An off-centre donor in a parabolic wire

The confinement has ω_x = 0.1 and ω_y = 0.1. In effective atomic units and without spin, H = ½p² + 0.005(x − 0.5)² + 0.005y² − 1/r. Enclose E, the second level with even parity under y → −y and even parity under z → −z, in the 3D continuum.

Bounds, including intermediate ones, are rounded outwards (lower ones down, upper ones up). Gaps and percentages come from the printed numbers.

Expanded, H = H₀ − 1/r with H₀ = ½p² + 0.005ρ² − 0.005x + 0.00125, where ρ² = x² + y². Its normal modes have Ω = 0.1 along x; Ω = 0.1 along y, and motion along z is free. So its spectrum in the sector starts at E₀ = 0.1.

Dropping the harmonic terms leaves the Coulomb level n = 2, so E ≥ −1/8. Giving 0.445p² to the attraction puts its level n = 2 at −0.125/0.89. Then H₀ − 0.445p² starts at 0.1·√0.11 ≥ 0.0331. Together, E ≥ −0.1074.

To prove E ≥ ε, show that H − ε has at most one negative eigenvalue. For a share t of the kinetic energy, write H − ε = [t(p² + λ²)/2 − 1/r] + W. The bracket is diagonal in the Sturmians, which are Coulomb functions with the common exponent λ and ⟨1/r⟩ = 1. Its entries are tλn − 1, with n = radial nodes + ℓ + 1, so only the first few are negative. If W ≥ 0, then W ≥ WP(PWP)⁻¹PW for any projector P (Aronszajn), and with P on a few Sturmians that leaves a finite matrix.

Now P takes all Sturmians with n ≤ N. The upper bound is Rayleigh–Ritz's in the same shells, with its own λ, and both are checked in interval arithmetic.
N | functions | λ | t | lower | upper | gap/binding | seconds, given λ
2 | 3 | 0.7 | 0.55 | −0.069 | −0.046 | 0.15 | 0.03
3 | 7 | 0.6 | 0.66 | −0.0626 | −0.0517 | 0.069 | 0.03
5 | 22 | 0.6 | 0.649 | −0.05771 | −0.05683 | 0.0056 | 0.04
7 | 50 | 1 | 0.283 | −0.057257 | −0.057152 | 6.7e-4 | 0.07
10 | 125 | 1 | 0.28 | −0.0571925 | −0.0571891 | 2.2e-5 | 0.1
14 | 308 | 0.8 | 0.41 | −0.057190389 | −0.057190345 | 2.8e-7 | 0.6
The binding energy obeys 0.157190345 ≤ E₀ − E ≤ 0.157190389, and relative gaps use its lower end. The earlier lower bounds fall short of the best upper one by 43% (free atom) and 32% (shared kinetic energy). For a host like GaN (mass 0.22, permittivity 9.5) the energy unit is 66.3 meV, so this level lies about 10.4 meV below E₀.

Keeping only the lowest angular momenta, at N = 10 and the same λ, with t searched afresh:
max ℓ | its weight in ψ at N = 14 (uncertified) | lower | upper
0 | 0.3835 | −0.18 | −0.030
1 | 0.5563 | −0.089 | −0.0522
2 | 0.0507 | −0.0625 | −0.0551
3 | 0.0064 | −0.05764 | −0.05654
4 | 0.0027 | −0.05736 | −0.05705

The best Ritz function's moments (uncertified) are ⟨1/r⟩ ≈ 0.320, ⟨x²⟩ ≈ 7.69, ⟨y²⟩ ≈ 3.86, ⟨z²⟩ ≈ 9.99 and ⟨x⟩ ≈ 1.84.

Other levels, bounded the same way:
sector | level | lower | upper | level − E ≥ | ≤
even in y, odd in z | 1 | −0.08444 | −0.08442 | −0.02725 | −0.02722
odd in y, even in z | 1 | −0.04971 | −0.04970 | 0.00748 | 0.00750
odd in y, odd in z | 1 | 0.06864 | 0.06865 | 0.12583 | 0.12585
even in y, even in z | 1 | −0.48918 | −0.48917 | −0.43199 | −0.43197

Varying the offset, which leaves E₀ the same:
offset | binding at least | at most
0.05 | 0.15087 | 0.15088
0.3 | 0.15441 | 0.15442
0.5 | 0.15719 | 0.15720
0.65 | 0.15914 | 0.15915